Ground state of a quantum graph with two independent loops and four Dirichlet ends

The wires are AB, AC, AD, BI, DE, DF, EG, GI, BO, CO of length 1; CE, EH, GO, IO of length 2. On each, the Hamiltonian is −d²/dx². At an end marked O, ψ = 0. At the vertices A to I, ψ is continuous and its outgoing slopes add up to zero. Bound the lowest level λ₁.

Bounds are rounded outwards (lower ones down, upper ones up), and the tabulated energies are rounded up. Gaps come from the printed bounds.

The total length is 18, and cutting DF or EH would isolate a part from O, so rearrangement onto an interval with one free end gives λ₁ ≥ π²/1296 ≥ 0.00761.

The torsion function w solves −w″ = 1. Its vertex values, named after the vertices, obey Σ(own − neighbour's)/ℓ = Σℓ/2, summed over a vertex's wires, of lengths ℓ:

6A − 2B − 2C − 2D = 3
−2A + 6B − 2I = 3
−2A + 5C − E = 4
−2A + 6D − 2E − 2F = 3
−C − 2D + 6E − 2G − H = 6
−2D + 2F = 1
−2E + 5G − 2I = 4
−E + H = 2
−2B − 2G + 5I = 4

So (A, B, C, D, E, F, G, H, I) = (2053, 1374, 1615, 2693, 2697, 2852, 1970, 3333, 1592)/318.

wire | ℓ | w, with x from the first end | maximum | ∫w | ∫w²
AB | 1 | 2053/318 − 260x/159 − x²/2 | 6.456 at A | 5.47 | 30.3
AC | 1 | 2053/318 − 93x/106 − x²/2 | 6.456 at A | 5.85 | 34.4
AD | 1 | 2053/318 + 799x/318 − x²/2 | 8.469 at D | 7.55 | 57.3
BI | 1 | 229/53 + 377x/318 − x²/2 | 5.006 at I | 4.75 | 22.6
CE | 2 | 1615/318 + 859x/318 − x²/2 | 8.481 at E | 14.23 | 103.2
DE | 1 | 2693/318 + 163x/318 − x²/2 | 8.600 at x = 163/318 | 8.56 | 73.2
DF | 1 | 2693/318 + x − x²/2 | 8.969 at F | 8.80 | 77.5
EG | 1 | 899/106 − 284x/159 − x²/2 | 8.481 at E | 7.42 | 55.5
EH | 2 | 899/106 + 2x − x²/2 | 10.4811 at H | 19.63 | 193.4
GI | 1 | 985/159 − 73x/106 − x²/2 | 6.195 at G | 5.68 | 32.4
BO | 1 | 229/53 − 405x/106 − x²/2 | 4.321 at B | 2.24 | 6.6
CO | 1 | 1615/318 − 728x/159 − x²/2 | 5.079 at C | 2.62 | 9.0
GO | 2 | 985/159 − 667x/318 − x²/2 | 6.195 at G | 6.86 | 30.0
IO | 2 | 796/159 − 239x/159 − x²/2 | 5.006 at I | 5.67 | 20.3

For a positive function, the least value of −w″/w is a lower bound (Barta), so λ₁ ≥ 1/max w ≥ 0.09540. As a trial state, w gives λ₁ ≤ ∫w/∫w² ≈ 105.3/745.7, at most 0.1413.

A bound on λ₂ comes from the trace of the Green function. Between vertices it is the inverse R of the conductance matrix, and 318R has the lower triangle

A: 249
B: 109 175
C: 127 59 201
D: 193 93 121 365
E: 137 77 115 219 301
F: 193 93 121 365 219 683
G: 86 70 66 122 158 122 240
H: 137 77 115 219 301 219 158 937
I: 78 98 50 86 94 86 124 94 216

Setting ψ = 0 at all vertices lowers no level, and reduces Σ1/λₙ by T = Σℓ(Rᵤᵤ + Rᵤᵥ + Rᵥᵥ)/3 = (533 + 577 + 807 + 489 + 1234 + 885 + 1413 + 699 + 3078 + 580 + 175 + 201 + 480 + 432)/954 = 1287/106. It leaves the lowest levels π²/4 and π²/4. So 1/λ₁ ≤ T + 4/π², or λ₁ ≥ 0.07970, and 1/λ₂ ≤ T + 8/π² − 1/0.1413, or λ₂ ≥ 0.17.

With more digits, the energy of w is 105.336/745.681 ≈ 0.14126, and its variance is 18/745.681 − 0.14126² ≈ 0.00418. Temple's bound is 0.14126 − 0.00418/(0.17 − 0.14126), which leaves nothing. Each further step solves −v″ = w and replaces w by v. The table gives its energy and variance, and Temple's bound both with λ₂ ≥ 0.17 and with λ₂ ≥ 0.552, which an exact count of levels proves.

step | upper | variance | lower, with 0.17 | with 0.552 | smaller gap/upper | time so far
1 | 0.14127 | 0.00418 | no bound | 0.1310 | 7.3% | <1 ms
2 | 0.13740 | 8.74×10⁻⁵ | 0.13471 | 0.13718 | 0.16% | 2 ms
3 | 0.137228 | 4.29×10⁻⁶ | 0.137097 | 0.137217 | 0.0080% | 4 ms
4 | 0.137218962 | 2.32×10⁻⁷ | 0.13721188 | 0.13721840 | 0.00041% | 6 ms